Density-matrix conditions for an acyclic C₁₁H₁₃ cation in the extended Hubbard model

The neutral parent is C₁₁H₁₃, with the SMILES [CH2]C(=C)C=C(C([CH2])=C)C([CH2])=C. Its 11 carbons, numbered in that order, have one π orbital each, and the 10 bonds are 1–2–3, 4–5–6–7, 9–10, 2–4, 5–9, 6–8 and 9–11. The Hamiltonian is H = −t Σ hᵢⱼ + U Σ nᵢ↑nᵢ↓ + V Σ (nᵢ − 1)(nⱼ − 1), where hᵢⱼ = Σσ (c†ᵢσ cⱼσ + h.c.) hops along a bond. Here t = 1, U = 6 and V = 1 on the bonds, so energies are in units of t.

We bound E₀, the lowest energy of this finite lattice model with 10 π electrons and any spin, by minimizing ⟨H⟩ under conditions that every two-electron density matrix obeys. The dual solutions are verified in interval arithmetic.

Bounds are rounded outwards (lower ones down, upper ones up, after a tiny safety margin that can shift even round values). Gaps, gains and their percentages come from the printed numbers.

The Hückel levels are ±2.214, ±1.675, ±1.414, ±0.539 and 0 (three times), so 10 free electrons leave an open shell, with two in the three orbitals at 0. The best determinant found, with Sᶻ = 2, gives E₀ ≤ −4.812 and a Lanczos vector of spin 2 over 213,444 determinants gives E₀ ≤ −5.889, a correlation energy of 1.077.

Averaged over spin rotations and the 16 permutations of the atoms that preserve H, the one- and two-electron density matrices have 806 distinct entries, which fix ⟨H⟩ and are tied by ⟨Σnᵢ⟩ = 10 and ⟨c†c(Σnᵢ − 10)⟩ = 0. Condition D asks for ⟨A†A⟩ ≥ 0 for every combination A of products cc, which gives blocks of 66 singlet and 55 triplet pairs. Alone, it lets all 45 electron pairs take the ground state of two electrons with the one-body terms divided by 9, after the products of charges are expanded. That energy is at least −0.9696 for a singlet and −0.9692 for a triplet, so E₀ ≥ 10 + 45×(−0.9696) = −33.6320. This puts 5.49 electrons in one orbital.

Q does the same for c†c†, and G for c†c less a constant, with 121 charge and 121 spin operators. T1 and T2 ask for ⟨A†A + AA†⟩ ≥ 0 with A made of ccc or of c†cc, in which three-electron terms cancel. Here their terms lie on at most two atoms or on one of the 13 connected triples. Symmetry splits the blocks further.

conditions | largest block | seconds | E₀ ≥ | gap/correlation energy
DQ | 27 | 1.4 | −10.358 | 415%
DG | 43 | 2.8 | −7.104 | 113%
DQG | 43 | 3.5 | −6.961 | 100%
DQG + T1 | 48 | 4.1 | −6.441 | 51%
DQG + T2 terms within a bond | 43 | 3.7 | −6.956 | 99%
DQG + T2 terms on any two atoms | 117 | 5.6 | −6.661 | 72%
DQG + T1 + T2 | 150 | 9.5 | −6.299 | 38%

The optima found violate the missing conditions by these lowest eigenvalues, for A with a unit vector of coefficients over distinct products of spin orbitals.

optimum | Q (singlet, triplet) | G (charge, spin) | T1 (spin ½, 3/2) | T2 (spin ½, 3/2)
D | −3.9, −3.9 | −20, −22 | −3.9, −1.9 | −16, −16
DQ | imposed | −1.4, −0.99 | −0.39, −0.32 | −1.4, −0.90
DG | −0.067, −0.022 | imposed | −0.088, −0.034 | −0.11, −0.044
DQG | imposed | imposed | −0.077, −0.028 | −0.093, −0.047
DQG + T1 | imposed | imposed | imposed | −0.038, −0.032

A most violated T2 operator at the DQG optimum has 1%, 71% and 28% of its weight on one, two and three atoms. Of the 0.662 that T1 and T2 gain together, T1 alone brings 79% and T2 within bonds 1%. Taking one block out of DQG lowers its unrounded bound by 3.375 for G's charge block, 0.733 for D's singlets, 0.384 for G's spin block, 0.142 for Q's singlets and 0.008 for D's triplets, and by under 0.001 for Q's triplets. Some of the uncertified optimal moments compare with the symmetry-averaged trial state's as follows.

moment | DQ | DQG | all five | trial state
⟨n₁⟩ | 0.901 | 0.918 | 0.925 | 0.947
⟨n₂⟩ | 0.961 | 0.900 | 0.915 | 0.905
⟨n₄⟩ | 0.905 | 0.896 | 0.864 | 0.810
⟨n₅⟩ | 0.942 | 0.895 | 0.846 | 0.767
⟨n₆⟩ | 0.946 | 0.899 | 0.914 | 0.918
⟨n₁↑n₁↓⟩ | 0.003 | 0.018 | 0.026 | 0.026
⟨n₂↑n₂↓⟩ | 0.034 | 0.064 | 0.085 | 0.086
⟨n₄↑n₄↓⟩ | 0.017 | 0.036 | 0.051 | 0.050
⟨n₅↑n₅↓⟩ | 0.043 | 0.054 | 0.072 | 0.063
⟨n₆↑n₆↓⟩ | 0.040 | 0.063 | 0.084 | 0.088
⟨h₁₂⟩ | 0.396 | 0.892 | 0.874 | 0.824
⟨h₂₄⟩ | 0.478 | 0.772 | 0.860 | 0.894
⟨h₄₅⟩ | 0.537 | 0.936 | 0.973 | 0.950
⟨h₅₆⟩ | 0.577 | 0.721 | 0.808 | 0.779
⟨h₆₇⟩ | 0.489 | 0.904 | 0.892 | 0.865
⟨S₁·S₂⟩ | −0.109 | −0.346 | −0.303 | −0.279
⟨S₂·S₄⟩ | −0.145 | −0.231 | −0.213 | −0.206
⟨S₄·S₅⟩ | −0.159 | −0.339 | −0.261 | −0.165
⟨S₅·S₆⟩ | −0.183 | −0.187 | −0.166 | −0.123
natural occupation 4 | 1.103 | 1.262 | 1.155 | 1.000
natural occupation 5 | 0.805 | 0.845 | 0.886 | 1.000
natural occupation 6 | 0.759 | 0.844 | 0.886 | 1.000
natural occupation 7 | 0.759 | 0.844 | 0.884 | 0.975

As the electron number N varies, the first three rungs give these lower bounds.

N | best determinant | trial spin | E₀ ≤ | DQ | DG | DQG | last gap/correlation energy
9 | −5.561 | 1/2 | −6.721 | −10.485 | −7.963 | −7.888 | 101%
10 | −4.812 | 2 | −5.889 | −10.358 | −7.104 | −6.961 | 100%
11 | −3.761 | 1/2 | −4.562 | −10.001 | −5.071 | −5.006 | 55%
12 | 1.188 | 2 | 0.111 | −4.358 | −1.736 | −0.961 | 100%
13 | 6.439 | 1/2 | 5.279 | 1.515 | 2.405 | 4.112 | 101%